Ground-space overlaps and the gap of a 5-state chain with a matrix-product ground state

On an infinite chain with the states |0⟩, |1⟩, |2⟩, |3⟩, |4⟩, Ω has amplitudes ⋯A(s₁)A(s₂)⋯, where
A(0) = [[1,0,0], [0,1,1], [0,−1,−1]]
A(1) = [[0,1,0], [1,0,0], [1,0,0]]
A(2) = [[0,1,1], [−1,0,0], [1,0,0]]
A(3) = [[0,1,−1], [−1,0,0], [−1,0,0]]
A(4) = [[1,0,0], [0,−1,1], [0,−1,1]]
In H = Σhᵢ, each h projects 2 adjacent sites on the kernel of their density matrix in Ω. Bound the bulk gap Δ.

All bounds are rounded outwards (lower ones down, upper ones up). Percentages come from the printed bounds.

The entries of A(s₁)A(s₂) give the 2-site states that occur in Ω:
(1,1): |00⟩ + |04⟩ + |11⟩ − |12⟩ − |13⟩ + 2|21⟩ − 2|23⟩ − 2|32⟩ + |40⟩ + |44⟩
(1,2): |01⟩ + |02⟩ + |03⟩ + |10⟩ − |14⟩ − 2|24⟩ + 2|30⟩ + |41⟩ + |42⟩ + |43⟩
(1,3): |02⟩ − |03⟩ + |10⟩ + |14⟩ + 2|24⟩ + 2|30⟩ + |42⟩ − |43⟩
(2,1): 2|01⟩ − 2|03⟩ + |10⟩ + |14⟩ − |20⟩ − |24⟩ − |30⟩ − |34⟩ + 2|42⟩
(2,2): −2|04⟩ + |11⟩ + |12⟩ + |13⟩ − |21⟩ − |22⟩ − |23⟩ − |31⟩ − |32⟩ − |33⟩ − 2|40⟩
(2,3): 2|04⟩ + |12⟩ − |13⟩ − |22⟩ + |23⟩ − |32⟩ + |33⟩ − 2|40⟩
(3,1): −2|01⟩ + 2|03⟩ + |10⟩ + |14⟩ + |20⟩ + |24⟩ − |30⟩ − |34⟩ + 2|42⟩
(3,2): 2|04⟩ + |11⟩ + |12⟩ + |13⟩ + |21⟩ + |22⟩ + |23⟩ − |31⟩ − |32⟩ − |33⟩ − 2|40⟩
(3,3): −2|04⟩ + |12⟩ − |13⟩ + |22⟩ − |23⟩ − |32⟩ + |33⟩ − 2|40⟩
They span 9 of 25 dimensions. Products of length 2 span all 3×3 matrices and 3 sites have exactly 9 zero-energy states. So on any longer stretch those differ only by their end indices, and Ω is the infinite chain's only one.

Lower bounds. Let εₘ be the least nonzero level of m consecutive terms with open ends. Terms more than 1 apart commute, so their products are ≥ 0, and ‖h‖ ≤ 1. Squaring the block and adding its translates, as Knabe did, then gives Δ ≥ (mεₘ − 1)/(m − 1), which no length below makes positive. A semidefinite program also looks for a γ for which H² − γH splits into positive m-term pieces and positive distant products, so Δ ≥ γ.
m | largest matrix | εₘ ≥ | unknowns in the program | γ | seconds
2 | 63 | 0.0397 | 72 | fails (≈ −0.55) | 0.1
3 | 313 | 0.0753 | – | not run | 0.1

The transfer map E(X) = ΣA(s)XA(s)ᵀ is [[2,3,0,0,2], [3,2,0,0,2], [1,0,−2,−2,0], [1,0,−2,−2,0], [3,2,0,0,2]] on X₁₁,X₂₂,X₂₃,X₃₂,X₃₃ and [[0,2,−1,0], [−2,0,1,2], [−1,0,0,2], [1,2,−2,0]] on X₁₂,X₁₃,X₂₁,X₃₁. From (x + 4)(x + 1)x³(x − 1)(x − 7)(x² + x + 4) = 0 its top eigenvalue is λ = 7, with left eigenvector L = diag(21, 19, 16) and right R = [[11,0,0], [0,11,1], [0,1,11]]. The next in modulus is −4, so the correlation length is 1.79.

Inner products of n-site ground states are entries of Eⁿ, here block by block:
E²: [[19,16,0,0,14], [18,17,0,0,14], [−2,3,8,8,2], [−2,3,8,8,2], [18,17,0,0,14]]; [[−3,0,2,2], [1,0,−2,2], [2,2,−3,0], [−2,2,1,0]]
E³: [[128,117,0,0,98], [129,116,0,0,98], [27,4,−32,−32,6], [27,4,−32,−32,6], [129,116,0,0,98]]; [[0,−2,−1,4], [4,6,−5,−4], [−1,4,0,−2], [−5,−4,4,6]]
They fix δ = ‖G_XY G_YZ − G_XYZ‖, where G projects on the zero-energy states of adjacent stretches X, Y, Z. Following Fannes, Nachtergaele and Werner, cover the chain by blocks XY of m terms, s = |X| = |Z| sites apart. Each is at least εₘ(1 − G), and those projectors add up to an operator with gap at least 1 − 2δ. Averaging over the s placements gives Δ ≥ (s/m)εₘ(1 − 2δ):
2+1+2 sites: δ ≤ 0.723, no bound
2+2+2 sites: δ ≤ 0.35, Δ ≥ (2/3)·0.0753·0.3 ≥ 0.0150
Nachtergaele's martingale method instead sorts an excitation by the leftmost site Z at which it leaves the ground space. If YZ has n sites and m terms, X is infinite and δ√n < 1, then Δ ≥ εₘ(1 − δ√n)²/m:
∞+2+1 sites: δ ≤ 0.381, δ√3 ≤ 0.66, Δ ≥ 0.0397·0.34²/2 ≥ 0.00229
∞+3+1 sites: δ ≤ 0.212, δ√4 ≤ 0.424, Δ ≥ 0.0753·0.576²/3 ≥ 0.00832

One site has density matrix [[1071,0,0,0,231], [0,616,219,−175,0], [0,219,889,33,0], [0,−175,33,805,0], [231,0,0,0,931]]/4312. A single mode Σₓe^(ikx)(Oₓ − ⟨O⟩)Ω is orthogonal to Ω, so Δ is at most its energy f/S, where f and S are the Fourier sums over all x of ⟨O₀†HOₓ⟩ and of the connected Cₓ = ⟨O₀†Oₓ⟩. Cₓ and S come from unrounded values. The 9 best distinct bounds from the |s⟩⟨t|, with k the best multiple of π/2 or π/3 for each O:
O | ⟨O⟩ | C₀, C₁, C₂ | f | k | S | Δ ≤
|0⟩⟨0| | 153/616 | 0.187, −0.0540, 0.0306 | 0.164 − 0.0350 cos k | π | 0.437 | 0.456
|2⟩⟨1| | 0.0508 | 0.140, −0.0191, 0.00201 | 0.14718 − 0.0077302 cos k | π | 0.18643 | 0.831
|2⟩⟨3| | 3/392 | 0.187, 0.0306, 0.0000976 | 0.2007 + 0.003455 cos k | 0 | 0.2479 | 0.824
|3⟩⟨1| | −25/616 | 0.141, −0.0132, −0.00261 | 0.1388 + 0.008230 cos k | 2π/3 | 0.1625 | 0.829
|3⟩⟨3| | 115/616 | 0.152, −0.0117, 0.00633 | 0.1528 − 0.01866 cos k | π | 0.2044 | 0.839
|3⟩⟨4| | 0 | 19/88, 0, 9/3773 | 0.174 − 0.0167 cos k | 0 | 677/3080 | 0.716
|4⟩⟨1| | 0 | 1/7, −15/2156, −0.0170 | 0.146 − 0.0272 cos k | π/2 | 0.179 | 0.816
|4⟩⟨3| | 0 | 115/616, 0, 9/3773 | 0.1695 − 0.009229 cos k | 0 | 587/3080 | 0.841
|4⟩⟨4| | 19/88 | 0.169, −0.0390, 0.0258 | 0.162 − 0.0329 cos k | π | 0.370 | 0.527
Optimizing a plane wave of one tensor that replaces the A's on 1, 2, 3 sites (36, 180, 900 parameters, 8 s) gives Δ ≤ 0.0881, 0.0734, 0.0720 at k = π.

So 0.0150 ≤ Δ ≤ 0.0720, a width of 79% of the upper bound. Overlapping blocks reach 21% of the upper bound, and the martingale method 12%.